Spectral gap of a quantum graph with nine vertices and 13 wires

The wires are BH, DE, DG, EH, GH of length 1; AB, AD, BC, FI of length 2; AC, BE, CF, FG of length 3. The Hamiltonian is −d²/dx², with ψ continuous and outgoing slopes that add up to zero at each vertex, so λ₁ = 0. Bound the gap λ₂. Does deleting a wire raise it or lower it?

Bounds are rounded outwards (lower ones down, upper ones up). Percentages and ratios come from the printed bounds.

Cutting FI disconnects the graph, so rearrangement compares it only with an interval of the same length 25 (Nicaise): λ₂ ≥ π²/625 ≥ 0.0157.

From above, take ψ linear on each wire, with A = −2, B = −2, C = 0, D = −2, E = −2, F = 5, G = −1, H = −2, I = 7.

wire | ℓ | ∫ψ′² | ∫ψ | ∫ψ²
AB | 2 | 0 | −4 | 8
AC | 3 | 4/3 | −3 | 4
AD | 2 | 0 | −4 | 8
BC | 2 | 2 | −2 | 8/3
BE | 3 | 0 | −6 | 12
BH | 1 | 0 | −2 | 4
CF | 3 | 25/3 | 15/2 | 25
DE | 1 | 0 | −2 | 4
DG | 1 | 1 | −3/2 | 7/3
EH | 1 | 0 | −2 | 4
FG | 3 | 12 | 6 | 21
FI | 2 | 2 | 12 | 218/3
GH | 1 | 1 | −3/2 | 7/3
all | 25 | 83/3 | −5/2 | 170

With its mean removed, λ₂ ≤ (83/3)/(170 − (−5/2)²/25) = 332/2037 ≤ 0.1630.

On all such functions, ∫ψ′² − 0.15∫ψ² has the diagonal (0.9833, 1.933, 0.7667, 2.3, 2.083, 0.7667, 2.083, 2.85, 0.4) and the off-diagonals −1.025 for ℓ = 1, −0.55 for ℓ = 2 and −0.4083 for ℓ = 3. Of its pivots 0.983, 1.63, 0.224, 1.31, 0.245, −5.32, 2.92, 4.98, 0.035, one is negative, so these functions' gap exceeds 0.15. The rest of a general ψ vanishes at the vertices, adds its energy without a cross term, and costs at least π²/9. By Cauchy–Schwarz, 1/λ₂ ≤ 1/0.15 + 9/π², so λ₂ ≥ 0.1319. Dividing the wires into equal elements, the same two arguments give:

length | nodes | lower | upper | width/upper | time
1 | 21 | 0.1497 | 0.1522 | 1.6% | 2 ms
1/2 | 46 | 0.15011 | 0.15069 | 0.38% | 4 ms
1/4 | 96 | 0.15019 | 0.15034 | 0.10% | 5 ms
1/8 | 196 | 0.150212 | 0.150249 | 0.025% | 20 ms

On a wire of length ℓ, a solution of energy k² is fixed by its end values, which allows an exact count. The number of levels below k² is Σ⌊kℓ/π⌋ plus the number of negative Gaussian pivots of the vertex matrix with diagonal Σ cot kℓ and off-diagonals −1/sin kℓ.

Here every kℓ is below π, so only the pivots count.

k | pivots, A to I | count
0.38758 | 2.47, 4.10, 0.372, 2.00, −5.47, 6.75, 5.95, 9.84, 4.5×10⁻⁶ | 1
0.38759 | 2.47, 4.10, 0.372, 2.00, −5.48, 6.75, 5.95, 9.84, −7.5×10⁻⁵ | 2

The count alone gives 0.1502182 ≤ λ₂ ≤ 0.1502261, and its lower bound is 9.6 times the first one.

Deleting a wire removes both a connection and some length. The same count is repeated for each wire that lies on a loop.

deleted | trial ψ at its vertices | new λ₂ ≥ | new λ₂ ≤ | change of midpoint
FG | 5, −1 | 0.081895 | 0.081896 | −45%
CF | 0, 5 | 0.091517 | 0.091518 | −39%
AC | −2, 0 | 0.13649 | 0.13650 | −9.1%
BC | −2, 0 | 0.11885 | 0.11886 | −21%
DG | −2, −1 | 0.13299 | 0.13300 | −11%
GH | −1, −2 | 0.13431 | 0.13432 | −11%
AB | −2, −2 | 0.15726 | 0.15727 | +4.7%
AD | −2, −2 | 0.15585 | 0.15586 | +3.7%
BE | −2, −2 | 0.16248 | 0.16249 | +8.2%
BH | −2, −2 | 0.15147 | 0.15148 | +0.83%
DE | −2, −2 | 0.15073 | 0.15074 | +0.34%
EH | −2, −2 | 0.15086 | 0.15087 | +0.43%

Among these, the largest rise is 8.2%, for BE, and the largest fall is 45%, for FG.